Heat-bath dynamics of the paths of a 3-state Markov chain

A doubly infinite sequence of the letters a, b, c is a stationary Markov chain, whose transition matrix is [[2,2,1], [4,0,1], [1,4,0]]/5. At rate 1 each site is redrawn given all the others. Bound the generator's gap Δ in equilibrium.

All bounds are rounded outwards (lower ones down, upper ones up). The percentage width comes from the printed bounds, as does the percentage after “at least”, which is rounded down.

Minus the generator is H = Σhᵢ, with projectors hᵢ = 1 − (conditional average over site i). In each context, with a dot for that site, the odds of a:b:c are
4:8:1 in a·a
1:0:1 in a·b
1:1:0 in a·c
8:0:1 in b·a
2:0:1 in b·b
1:8:0 in c·a
1:4:0 in c·c
Elsewhere its value is forced.
The moves connect all fillings of 2 or more sites, so only constants are invariant.

Path coupling gives Δ ≥ κ if a one-site difference between two copies always heals faster, by κ, than it spreads. The same update rule extends to forbidden configurations, so the copies may pass through those. The difference heals at rate 1, and spreads at the total variation by which it shifts a neighbour's law. When the site beyond is a, b, c, that is:
difference | left | right | worst total
a/b | 8/13, 2/9, 8/9 | 8/13, 1/6, 1/2 | 176/117
a/c | 5/26, 1/9, 4/45 | 32/117, 1/2, 3/10 | 9/13
b/c | 1/2, 1/3, 4/5 | 8/9, 1/3, 4/5 | 76/45
So κ = 1 − 76/45 = −31/45, which fails.

On 2 free sites (in parentheses) between fixed ones, the slowest blocks of H are
a(aa,ab,ac,ba,bc,ca,cb)a: [[324,−144,−18,−144,0,−18,0], [−72,207,−18,0,0,0,−117], [−72,−144,333,0,−117,0,0], [−72,0,0,116,−26,−18,0], [0,0,−117,−208,325,0,0], [−72,0,0,−144,0,424,−208], [0,−117,0,0,0,−26,143]]/234, characteristic polynomial x(x − 2)²(13689x⁴ − 54756x³ + 75339x² − 41166x + 6944), eigenvalues 0, 0.301, 0.914, 1.09, 1.70, …
a(aa,ab,ba,ca,cb)c: [[155,−65,−80,−10,0], [−65,130,0,0,−65], [−40,0,50,−10,0], [−40,0,−80,224,−104], [0,−65,0,−26,91]]/130, characteristic polynomial x(x − 1)(x − 2)(260x² − 520x + 147), eigenvalues 0, 0.341, 1, 1.66, 2
c(aa,ab,ac,ba,bc)a: [[925,−360,−45,−520,0], [−180,225,−45,0,0], [−180,−360,1008,0,−468], [−65,0,0,130,−65], [0,0,−117,−520,637]]/585, characteristic polynomial x(x − 1)(x − 2)(5265x² − 10530x + 2401), eigenvalues 0, 0.262, 1, 1.74, 2
c(aa,ab,ba)c: [[25,−9,−16], [−9,9,0], [−2,0,2]]/18, eigenvalues 0, 1/3, 5/3

A short certificate, checked exactly, is M = 0.26{h₁,h₂} + 0.54{h₂,h₃} + 0.2{h₃,h₄} + 0.5{h₁,h₃} + 0.5{h₂,h₄} + {h₁,h₄} + ΣᵢΣ_P aᵢ(P) Pᵢ ≥ 0, where h = ΣP, with one projector P for each context:
context | a₁, a₂, a₃, a₄ | 1 − Σa
a·a | 0.12, 0.38, 0.34, 0.07 | 0.09
a·b | 0.3, 0.53, 0.1, −0.02 | 0.09
a·c | 0.03, 0.3, 0.45, 0.13 | 0.09
b·a | 0.2, 0.4, 0.3, 0.01 | 0.09
b·b | 0.25, 0.4, 0.1, 0.16 | 0.09
c·a | 0.11, 0.31, 0.33, 0.16 | 0.09
c·c | 0.02, 0.3, 0.45, 0.14 | 0.09
The anticommutators have total weight 1 at each distance up to 3, as in H², and farther terms commute and have products ≥ 0. So the translates of M add up to at most H² − 0.09H, and Δ ≥ 0.09.

The transfer matrix on a, b, c is [[2,2,1], [4,0,1], [1,4,0]]/5. From (5x + 2)(5x + 1)(x − 1) = 0 its top eigenvalue is 1, with left vector (3, 2, 1) and right (1, 1, 1). So P(aa) = 1/5, P(ab) = 1/5, P(ac) = 1/10, P(ba) = 4/15, P(bc) = 1/15, P(ca) = 1/30, P(cb) = 2/15.

Upper bounds. A test function Σₓe^(ikx)uₓ gives Δ ≤ f/S, its Dirichlet form over its variance, per site. Below, [w] is 1 where the string w occurs and 0 elsewhere. For u = [b] at k = π, f sums probability × rate × |change|² over one direction of each move that contributes: a(b→a)a 4/25 × 4/13 × 1; a(b→a)c 1/25 × 1/2 × 1; a(c→b)a 1/50 × 8/13 × 1; c(b→a)a 8/75 × 1/9 × 1; c(b→a)c 2/75 × 1/5 × 1. S is the Fourier sum of the covariances at all distances. The best few distinct bounds from each length of string, with k the best multiple of π/2 or π/3 for each u:
u | mean | covariance at distance 0, 1, … | k | S | f | Δ ≤
[a] | 1/2 | 1/4, −1/20, 1/100 | π | 3/8 | 0.180 | 0.480
[b] | 1/3 | 2/9, −1/9, 11/225 | π | 11/18 | 0.0987 | 0.162
[a] − [b] | 1/6 | 29/36, −53/180, 101/900 | π | 127/72 | 0.4515 | 0.256
[b] − [c] | 1/6 | 17/36, −41/180, 89/900 | π | 91/72 | 0.229 | 0.182
[ab] | 1/5 | 4/25, −1/25, 3/125 | π | 49/150 | 919/5850 | 0.481
[ba] | 4/15 | 44/225, −16/225, 16/1125 | π | 28/75 | 212/1755 | 265/819
[bab] | 8/75 | 536/5625, −64/5625, 128/5625 | π | 1144/5625 | 0.1347 | 0.663
[bac] | 4/75 | 284/5625, −16/5625, −16/5625 | 2π/3 | 0.0645 | 796/16875 | 0.732
Optimizing u on 2, 3, 4, 5, 6 sites (4, 10, 24, 58, 140 parameters, 0.1 s) gives Δ ≤ 0.149, 0.1303, 0.12971, 0.12967, 0.12966 at k = π.

Lower bounds. Let εₘ be the least nonzero level of m consecutive terms with the worst fixed boundary. Terms more than 1 apart commute, so their products are ≥ 0, and ‖h‖ ≤ 1. Squaring the block and adding its translates, as Knabe did, then gives Δ ≥ (mεₘ − 1)/(m − 1), which no length below makes positive. Gosset and Mozgunov's weights j(m + 1 − j) on the terms give (28/27)(ε₆ − 3/28) at m = 6. More flexibly, a semidefinite program makes Σᵢⱼhᵢhⱼ/(m − |i − j|) − γΣhᵢ/m + Y⊗1 − 1⊗Y ≥ 0 on the block, where Y acts on the excited states of m − 1 terms, within each class of strings that they connect. Over all translates Y cancels and only distant products are missing, so H² ≥ γH and Δ ≥ γ.
m | largest matrix | εₘ ≥ | that boundary | Gosset–Mozgunov | unknowns in Y | γ | seconds
2 | 7 | 0.2624 | c…a | none | 9 | fails (≈ −0.34) | 0.03
3 | 17 | 0.1994 | a…a | none | 79 | 0.0639 | 0.07
4 | 41 | 0.1821 | a…a | none | 528 | 0.1254 | 0.2
5 | 99 | 0.1649 | a…a | 0.0241 | 3244 | 0.12913 | 8
6 | 239 | 0.1566 | a…c | 0.0512 | – | not run | 0.1

What mattered at m = 4. Each version of that inequality is limited by a worst block state (uncertified), whose products at distance 0, 1, … add up to about the best γ, in units of its energy. With Y = 0 it has 15, 31, 37, 17% of its energy on successive terms, whereas Y forces equal shares.
version | % of its energy in the leading contexts | products by distance | γ
Y = 0 | a·a: 68, c·a: 13, a·c: 8, a·b: 6, the rest: 5 | 1.000, −1.144, 0.092, 0.002 | none
no products beyond distance 1 | a·a: 68, c·a: 16, a·c: 9, c·c: 3, the rest: 4 | 1.000, −1.105 | none
full | a·a: 67, c·a: 14, a·c: 10, a·b: 4, the rest: 5 | 1.000, −0.970, 0.093, 0.002 | 0.1254

So 0.12913 ≤ Δ ≤ 0.12966, a width of 0.41% of the upper bound. The level ε₆ exceeds Δ by at least 20%.